Binary alloy on the triangular lattice, with V₁, V₂, V₄ and V₅

The infinite triangular lattice consists of the integer points (x, y), with metric R² = x² + xy + y². Each site has an occupation n = 0 or 1, and H = Σ V nᵢnⱼ, counting each pair once, with couplings labelled by symmetry class. A solute atom has n = 1, and a host atom n = 0.

class | R² | example | pairs per site
1 | 1 | (0,0) to (1,0) | 3
2 | 3 | (0,0) to (1,1) | 3
4 | 7 | (0,0) to (2,1) | 6
5 | 9 | (0,0) to (3,0) | 3

Bound the least energy per site E₀ at each concentration θ from 0 to 1/3, for (V₁, V₂, V₄, V₅) = (8, 5, 2, −5), (4, 4, 3, −1) and (12, 7, 4, 13).

With spatial averages θ = ⟨n⟩ and P = ⟨nᵢnⱼ⟩, the energy per site is E = 3V₁P₁ + 3V₂P₂ + 6V₄P₄ + 3V₅P₅. An inequality that holds in every state of a small cluster can be averaged over all the cluster's symmetry images. That makes it a linear constraint on these moments in any configuration, periodic or not. Below, a, b, c, … are the values on a cluster's sites, in order, and brackets give the classes of their pairs. Coexisting domains of two structures attain the chord between their points (θ, E). Kanamori's method proves a chord to be E₀ by writing E minus the chord as a sum of nonnegative terms.

For (8, 5, 2, −5), E = 24P₁ + 15P₂ + 12P₄ − 15P₅. A search of periodic cells suggests these structures, with moments (θ, P₁, P₂, P₄, P₅):
I: the pure host; (0, 0, 0, 0, 0); E = 0
II: solute atoms only at (0,0), with periods (3,0), (0,3) (9-site 3×3 cell); (1/9, 0, 0, 0, 1/9); E = −5/3
III: solute atoms only at (0,0), (0,2), with periods (3,0), (0,3) (9-site 3×3 cell); (2/9, 1/27, 0, 1/27, 2/9); E = −2
IV: solute atoms only where y ≡ 0 mod 3 (3-site cell); (1/3, 1/9, 0, 1/9, 1/3); E = −1

On the pair a (0,0), b (3,0) [in class 5], L₁ = ⟨a(1−b)⟩ = θ − P₅ ≥ 0.
Chord I–II is exact, as E + 15θ = 15L₁ + 24P₁ + 15P₂ + 12P₄ ≥ 0.
On the triangle a (0,0), b (3,0), c (0,1) [ac in class 1; bc in 4; ab in 5], the integer N = b+c−a has ⟨N⟩ = θ and ⟨N²⟩ = 3θ − 2P₁ + 2P₄ − 2P₅, so N(N−1) ≥ 0 gives L₂ = θ − P₁ + P₄ − P₅ ≥ 0.
On a (1,−1), b (2,−1), c (0,0), d (1,0), e (2,0), f (0,1), g (1,1), k (2,1), l (0,2), m (1,2), add these lines, whose means follow the arrows:
  6(a + m) − 2(b + c + d + e + f + g + k + l) → −4θ
  8(ad + gm) + 2(bd + be + cd + cf + de + df + dg + eg + ek + fg + fl + gk + gl) → 42P₁
  2(bc + bg + cg + dk + dl + ef + kl) + ae + af + em + fm → 18P₂
  2(ak + al + bl + bm + ck + cm) → 12P₄
  −14am → −14P₅
  2(bf + bk + ce + cl + el + fk) − 6(ag + dm) → 0, in a further class 3, with R² = 4
Over 2¹⁰ states the least sum is −2, so L₃ = 1 − 2θ + 21P₁ + 9P₂ + 6P₄ − 7P₅ ≥ 0.
Chord II–III is exact, as E − (−3θ − 4/3) = (5/3)L₁ + 4L₂ + (4/3)L₃ + 3P₂ ≥ 0.
On a (1,−1), b (0,0), c (3,0), d (0,1) [ab, bd in 1; ad in 2; ac, cd in 4; bc in 5], N = a−b+c+d has ⟨N⟩ = 2θ and ⟨N²⟩ = 4θ − 4P₁ + 2P₂ + 4P₄ − 2P₅, so N(N−1) ≥ 0 gives L₄ = θ − 2P₁ + P₂ + 2P₄ − P₅ ≥ 0.
On a cluster of 10 sites, optimized weights (not listed), checked on all 2¹⁰ states, give L₅ = 3 − 11θ + 23P₁ + 9P₂ + 4P₄ − 7P₅ ≥ 0.
Chord III–IV is exact, as E − (9θ − 4) = 2L₁ + (2/3)L₂ + 3L₄ + (4/3)L₅ ≥ 0.

The formation energies E − 36θ are −17/3 (II), −10 (III) and −13 (IV). A linear program at fixed θ also bounds E₀, starting from the range that the one-site moment leaves each term alone (Fréchet's inequalities). The table gives its bound at the θ of II, III and IV as larger clusters are admitted, and the worst gap there, relative to the 5 by which IV beats a random arrangement with the same θ, which has E = 4.

θ | 1/9 | 2/9 | 1/3 | gap
each term alone (Fréchet) | −5/3 | −10/3 | −5 | 80%
plus L on ≤ 3 sites | −5/3 | −10/3 | −5 | 80%
plus L on ≤ 4 sites | −5/3 | −10/3 | −5 | 80%
plus L on ≤ 10 sites | −5/3 | −2 | −1 | 0

For (4, 4, 3, −1), E = 12P₁ + 12P₂ + 18P₄ − 3P₅. The candidates are:
I: θ = 0, E = 0
II: θ = 1/9, E = −1/3
V: solute atoms only at (0,0), with periods (2,0), (0,2) (4-site 2×2 cell); (1/4, 0, 0, 0, 0); E = 0
VI: solute atoms only at (−1,0), (0,0), (1,0), (3,0), (−1,2), (1,2), (3,2), (0,3), (3,3), (−1,4), (1,4), (3,4), with periods (6,0), (0,6) (36-site 6×6 cell); (1/3, 1/18, 1/18, 1/18, 1/9); E = 2

Chord I–II is exact, as E + 3θ = 3L₁ + 12P₁ + 12P₂ + 18P₄ ≥ 0.
On a (2,−1), b (0,0), c (1,0), d (2,0), e (3,0), f (0,1), g (1,1), k (2,1), l (0,2), m (1,2), o (2,2), add:
  3(a + e) − 2(c + d + f + g + k + l + m) → −8θ
  2(ad + bc + cd + cf + cg + de + dg + dk + fg + fl + gk + gl + gm + km + ko + lm) → 32P₁
  2(ae + ag + ck + cl + df + dm + eg + fm + kl) → 18P₂
  5(bm + fo) + 2(al + am + bk + co + ef + el) → 22P₄
  −5(ao + be) → −10P₅
  2(cm + dl + fk) − 3(af + em) → 0, in class 3
Over 2¹¹ states the least sum is −2, so L₆ = 1 − 4θ + 16P₁ + 9P₂ + 11P₄ − 5P₅ ≥ 0.
Chord II–V is exact, as E − ((12/5)θ − 3/5) = (3/5)L₆ + (12/5)P₁ + (33/5)P₂ + (57/5)P₄ ≥ 0.
On a (1,0), b (2,0), c (−1,1), d (0,3) [ab in 1; ac in 2; ad, bc, bd, cd in 4], N = a+b+c+d has ⟨N⟩ = 4θ and ⟨N²⟩ = 4θ + 2P₁ + 2P₂ + 8P₄, so (N−1)(N−2) ≥ 0 gives L₇ = 1 − 4θ + P₁ + P₂ + 4P₄ ≥ 0.
On a (2,−1), b (−1,0), c (0,0), d (1,1) [bc in 1; ac, ad, cd in 2; ab, bd in 4], N = a+b+c+d has ⟨N⟩ = 4θ and ⟨N²⟩ = 4θ + 2P₁ + 6P₂ + 4P₄, so (N−1)(N−2) ≥ 0 gives L₈ = 1 − 4θ + P₁ + 3P₂ + 2P₄ ≥ 0.
On the rhombus a (0,0), b (1,0), c (0,1), d (1,1) [ab, ac, bc, bd, cd in 1; ad in 2], N = a+b+c+d has ⟨N⟩ = 4θ and ⟨N²⟩ = 4θ + 10P₁ + 2P₂, so (N−1)(N−2) ≥ 0 gives L₉ = 1 − 4θ + 5P₁ + P₂ ≥ 0.
On a cluster of 12 sites, optimized weights (not listed), checked on all 2¹² states, give L₁₀ = 37 − 148θ + 92P₁ + 80P₂ + 108P₄ − 29P₅ ≥ 0.
Chord V–VI is exact, as E − (24θ − 6) = (153/116)L₇ + (45/58)L₈ + (9/116)L₉ + (3/29)L₁₀ ≥ 0.
The formation energies E − 39θ are −14/3 (II), −39/4 (V) and −11 (VI).

For (12, 7, 4, 13), E = 36P₁ + 21P₂ + 24P₄ + 39P₅. The candidates are:
I: θ = 0, E = 0
V: θ = 1/4, E = 0
VII: solute atoms only at (−1,0), (0,0), (1,0), (3,1), (4,1), (5,1), (−1,2), (1,2), (0,5), with periods (3,3), (−3,6) (27-site 3√3×3√3 cell); (1/3, 4/81, 1/9, 7/81, 0); E = 167/27

Chord I–V is exact, as E = 36P₁ + 21P₂ + 24P₄ + 39P₅ ≥ 0.
On (0,0), (3,0), (0,3) [all pairs in class 5], (a+b+c−1)(a+b+c−2) ≥ 0 gives L₁₁ = 1 − 3θ + 3P₅ ≥ 0.
On the centred triangle a (0,0), b (3,0), c (1,1), d (0,3) [ac, bc, cd in 2; ab, ad, bd in 5], N = a+b+c+d has ⟨N⟩ = 4θ and ⟨N²⟩ = 4θ + 6P₂ + 6P₅, so (N−1)(N−2) ≥ 0 gives L₁₂ = 1 − 4θ + 3P₂ + 3P₅ ≥ 0.
On a (3,−1), b (0,0), c (3,0), d (0,1), e (3,1), f (0,2), g (0,3), add:
  −(a + b + d + e + f + g) − 2c → −8θ
  ac + ce + df → 3P₁
  ab + ad + cd + cf + ef + eg → 6P₄
  af + bc + bg + cg + de → 5P₅
Over 2⁷ states the least sum is −2, so L₁₃ = 2 − 8θ + 3P₁ + 6P₄ + 5P₅ ≥ 0.
On a (1,−1), b (2,−1), c (3,−1), d (0,0), e (1,0), f (2,0), g (3,0), k (−1,1), l (0,1), m (1,1), o (2,1), p (3,1), r (−1,2), s (0,2), t (1,2), u (2,2), v (−1,3), w (0,3), β (1,3), add:
  −4(a + c + k + m + p + v + β) − 6(e + f + l + o + s + t) − 8(b + d + g + r + u + w) → −112θ
  3(ab + ad + bc + cg + dk + ef + el + fo + gp + kr + ls + ot + pu + rv + st + uβ + vw + wβ) + 2(ae + be + bf + cf + de + dl + em + fg + fm + go + kl + lm + lr + mo + ms + mt + op + ou + rs + sv + sw + tu + tw + tβ) → 102P₁
  2(bd + bg + dr + gu + rw + uw) → 12P₂
  ag + ao + ar + as + bk + bp + bs + bt + cd + cl + ct + cu + do + dt + dv + ep + eu + ev + ew + fk + fr + fw + fβ + gl + gs + gβ + kt + kw + lu + lβ + or + ov + ps + pw + rβ + uv → 36P₄
  3(br + bu + dg + dw + gw + ru) + 2(at + cs + eβ + fv + ko + lp) → 30P₅
Over 2¹⁹ states the least sum is −28, so L₁₄ = 14 − 56θ + 51P₁ + 6P₂ + 18P₄ + 15P₅ ≥ 0.
On a cluster of 19 sites, optimized weights (not listed), checked on all 2¹⁹ states, give L₁₅ = 13 − 52θ + 47P₁ + 3P₂ + 20P₄ + 18P₅ ≥ 0.
Chord V–VII is not proved: E − ((668/9)θ − 18073/972) = (37/243)L₁₁ + (491/81)L₁₂ + (1361/648)L₁₃ + (217/648)L₁₄ + (29/108)L₁₅ ≥ 0 falls 37/972 short.
The formation energies E − 120θ are −30 (V) and −913/27 (VII).

The searches whose results were kept took 5 s.